Three electrons on a sphere around a monopole

Three electrons move on a continuous sphere of radius R = 0.5 bohr, pierced evenly by two flux quanta (all Landau levels, no Zeeman term). In units of R and ħ²/mR², and with kinetic momenta π, H = Σ½πᵢ² + ΣV over three pairs, with V = 0.5/r along the chord r. E is the lowest level with S = 1/2, L = 1.

Bounds are rounded outwards (lower ones down, upper ones up); a tiny safety margin can shift even round values. Gaps come from the printed numbers.

Shells l = 1, 2, 3, 4, … have energies 0.5, 2.5, 5.5, 9.5, … This symmetry first occurs in the configuration (1)³, and has 1, 2, 3, 1, 1, 4, 3, … multiplets at kinetic energies 1.5, 3.5, 5.5, 6.5, 7.5, 8.5, 10.5, … So r ≤ 2 gives E ≥ 1.5 + 3 × 0.25 = 2.25.

In Legendre polynomials 1/r = ΣPₖ and r = 4/3 − (4/5)P₁ − (4/21)P₂ − (4/45)P₃ − … By exchange symmetry and angular momentum J, that state and the first of some other symmetries have these numbers of pairs.
pair | J | ⟨1/r⟩ = ⟨P₀⟩ + ⟨P₁⟩ + … | ⟨r⟩ | S = 1/2, L = 1 | S = 3/2, L = 0 | S = 1/2, L = 2 | S = 3/2, L = 1
(1)², antisymmetric | 1 | 1 − 1/4 − 1/20 = 7/10 | 54/35 | 3/2 | 3 | 3/2 | 1
(1)², symmetric | 0 | 1 − 1/2 + 1/10 = 3/5 | 12/7 | 2/3 | 0 | 0 | 0
(1)², symmetric | 2 | 1 + 1/4 + 1/100 = 63/50 | 198/175 | 5/6 | 0 | 3/2 | 0
(1)(2), antisymmetric | 1 | 1 − 3/10 + 1/10 − 3/35 = 5/7 | 164/105 | 0 | 0 | 0 | 1/2
(1)(2), antisymmetric | 2 | 1 + 1/15 − 1/5 − 1/35 = 88/105 | 416/315 | 0 | 0 | 0 | 3/2
For S = 1/2, L = 1, first order is 1.5 + 0.5 × (1.0500 + 0.4000 + 1.0500), so E ≤ 2.751. Bazley's V ≥ Π(ΠV⁻¹Π)⁻¹Π, with Π projecting on this configuration, puts 1/⟨r⟩ for ⟨1/r⟩, giving 1.5 + 0.5 × (0.9722 + 0.3889 + 0.7365) ≈ 2.549. The untouched levels start at 3.5, so E ≥ 2.548.

Projecting V + c on all products under a kinetic cut leaves the others above cut − 3c. For example 1/(V + 10.9) ≈ 0.0879 − 0.00339P₁ − 0.00306P₂ − 0.00280P₃ − … Against Rayleigh–Ritz there, relative to the Coulomb shift 1.20:
cut | multiplets | c | lower | upper | gap | time
5.5 | 3 | 0.9 | 2.647 | 2.722 | 6.3% | 10 ms
8.5 | 8 | 1.9 | 2.671 | 2.709 | 3.2% | 30 ms
14.5 | 23 | 3.9 | 2.683 | 2.704 | 1.8% | 70 ms
22.5 | 48 | 6.5 | 2.688 | 2.702 | 1.2% | 0.26 s
35.5 | 97 | 10.9 | 2.6918 | 2.7005 | 0.73% | 1.8 s
At the last cut c = 0 would give 2.6767. Altogether 2.6918 ≤ E ≤ 2.7005. In the trial state's main configurations, the projected (and trial) state has weight 0.987 (0.985) in (1)³, 0.010 (0.011) in (1)²(2) and 0.002 (0.003) in (1)(2)², and its pairs average P₁ ≈ −0.201 (−0.203), P₂ ≈ −0.019 (−0.021) and P₃ ≈ −0.002 (−0.002).

The same method encloses those other symmetries' lowest levels.
symmetry | first in | first order | lowest level | against E
S = 3/2, L = 0 | (1)³ | 1.5 + 0.5 × (2.1000) ≈ 2.550 | [2.54376, 2.54402] | 0.14778 to 0.15674 below
S = 1/2, L = 2 | (1)³ | 1.5 + 0.5 × (1.0500 + 1.8900) ≈ 2.970 | [2.865, 2.886] | 0.1645 to 0.1942 above
S = 3/2, L = 1 | (1)²(2) | 3.5 + 0.5 × (0.7000 + 0.3571 + 1.2571) ≈ 4.657 | [4.64807, 4.64853] | 1.94757 to 1.95673 above